Casimir bounds for V₆Cr₃ as an open chain of 9

Sites 1, 3, 4, 6, 7, 9 are V⁴⁺ (s = 1/2); sites 2, 5, 8 are Cr³⁺ (s = 3/2). H = Σ J Sᵢ·Sⱼ over 8 bonds (model values, cm⁻¹):
J = 200 on 3–4, 6–7
J = 30 on 1–2, 2–3, 4–5, 5–6, 7–8, 8–9
Bound E₀, the lowest of its 4096 energies, by splitting H into solvable pieces.

Bounds are rounded outwards (lower ones down, upper ones up). Gaps, the slack and its shares come from the printed numbers.

If H is a sum of pieces, E₀ is at least the sum of their lowest eigenvalues. S(A) sums the spins on the sites A, so S(A)² = Σ s(s+1) + 2Σ Sᵢ·Sⱼ. Two such spins of sizes a and b, coupled to c (written a ⊗ b → c), have S(A)·S(B) = [c(c+1) − a(a+1) − b(b+1)]/2. Images are under (1 9)(2 8)(3 7)(4 6).

Minimizing each bond, E₀ ≥ −6×30×(1/2)×(3/2 + 1) − 2×200×(1/2)×(1/2 + 1) = −525. That would need S₃·S(2,4) = −1.25 − 0.75 = −2, below its minimum −1.5.

A star is a site with some of its neighbours. A linear program shares the couplings among stars:
  30 S₃·S(2,4) ≥ −30×(1/2)×(2 + 1) = −45; likewise S₇·S(6,8)
  30 S₄·S(3,5) ≥ −30×(1/2)×(2 + 1) = −45; likewise S₆·S(5,7)
  30 S₁·S₂ ≥ −30×(1/2)×(3/2 + 1) = −37.5; likewise S₈·S₉
  140 S₃·S₄ ≥ −140×(1/2)×(1/2 + 1) = −105; likewise S₆·S₇
Pairs in several pieces get their full J: 140 + 2×30 = 200 on 3–4 (and pairs equivalent by symmetry). So E₀ ≥ −2×45 − 2×45 − 2×37.5 − 2×105 = −465.

Any state's mean energy bounds E₀ from above. A collinear state with 2, 4, 6, 8 down satisfies every bond and gives −2×50 − 6×22.5 = −235. In a coupled state Sᵢ acts as gᵢS(A) (projection theorem), with g = 1 at first. Joining A to B adds the energy K times the product S(A)·S(B), where K = Σ J gᵢgⱼ over the bonds between them:
  S₁ with S₂, 1/2 ⊗ 3/2 → 1: product (2 − 0.75 − 3.75)/2 = −1.25, K = 30, energy −37.5; g scales by (0.75 − 1.25)/2 = −1/4 and 5/4.
  S₆ with S₇, 1/2 ⊗ 1/2 → 0: product (0 − 0.75 − 0.75)/2 = −0.75, K = 200, energy −150.
  S₃ with S₄, 1/2 ⊗ 1/2 → 0: product (0 − 0.75 − 0.75)/2 = −0.75, K = 200, energy −150.
  S₈ with S₉, 3/2 ⊗ 1/2 → 1: product (2 − 3.75 − 0.75)/2 = −1.25, K = 30, energy −37.5; g scales by (3.75 − 1.25)/2 = 5/4 and −1/4.
  S(1,2) with S(8,9), 1 ⊗ 1 → 0: product (0 − 2 − 2)/2 = −2, K = 0, energy 0.
So E₀ ≤ −2×37.5 − 2×150 = −375, with S = 3/2 carried by S₅.

method | certified E₀ | relative gap to −406.47
8 bonds | ≥ −525.00 | 29%
+ 7 stars | ≥ −465.00 | 14%
+ mixtures of S(A)², S(B)², S(A)·S(B) (0.5 s) | ≥ −465.00 | 14%
SDP, ⟨O†O⟩ ≥ 0 for O linear in the spins (20 moments, <0.1 s) | ≥ −601.87 | 48%
SDP, O quadratic (264 moments, 0.2 s) | ≥ −406.62 | 0.037%
collinear | ≤ −235.00 | 42%
coupled | ≤ −375.00 | 7.7%
diagonalization (blocks ≤ 168, <0.1 s) | −406.48 to −406.47 | 0

Uncertified ⟨Sᵢ·Sⱼ⟩, averaged over images, in the ground state (coupled state in brackets): −1.25 (−1.25) on 1–2, −0.52 (0.00) on 2–3, −0.67 (−0.75) on 3–4, −0.53 (0.00) on 4–5. The last split's slack, −406.47 + 465 = 58.53, divides among its pieces by how far their means in that state (from unrounded correlations) exceed their minima:
piece | mean | minimum | share with images
140 S₃·S₄ | −94 | −105 | 38%
30 S₃·S(2,4) | −35.8 | −45 | 31%
30 S₄·S(3,5) | −36.0 | −45 | 31%
30 S₁·S₂ | −37.40 | −37.5 | <0.5%

Diagonalization finds S = 1/2 for the ground state, not the coupled state's 3/2. It puts other total spins, led by 3/2, above −402.01, so at least 4.46 cm⁻¹ higher.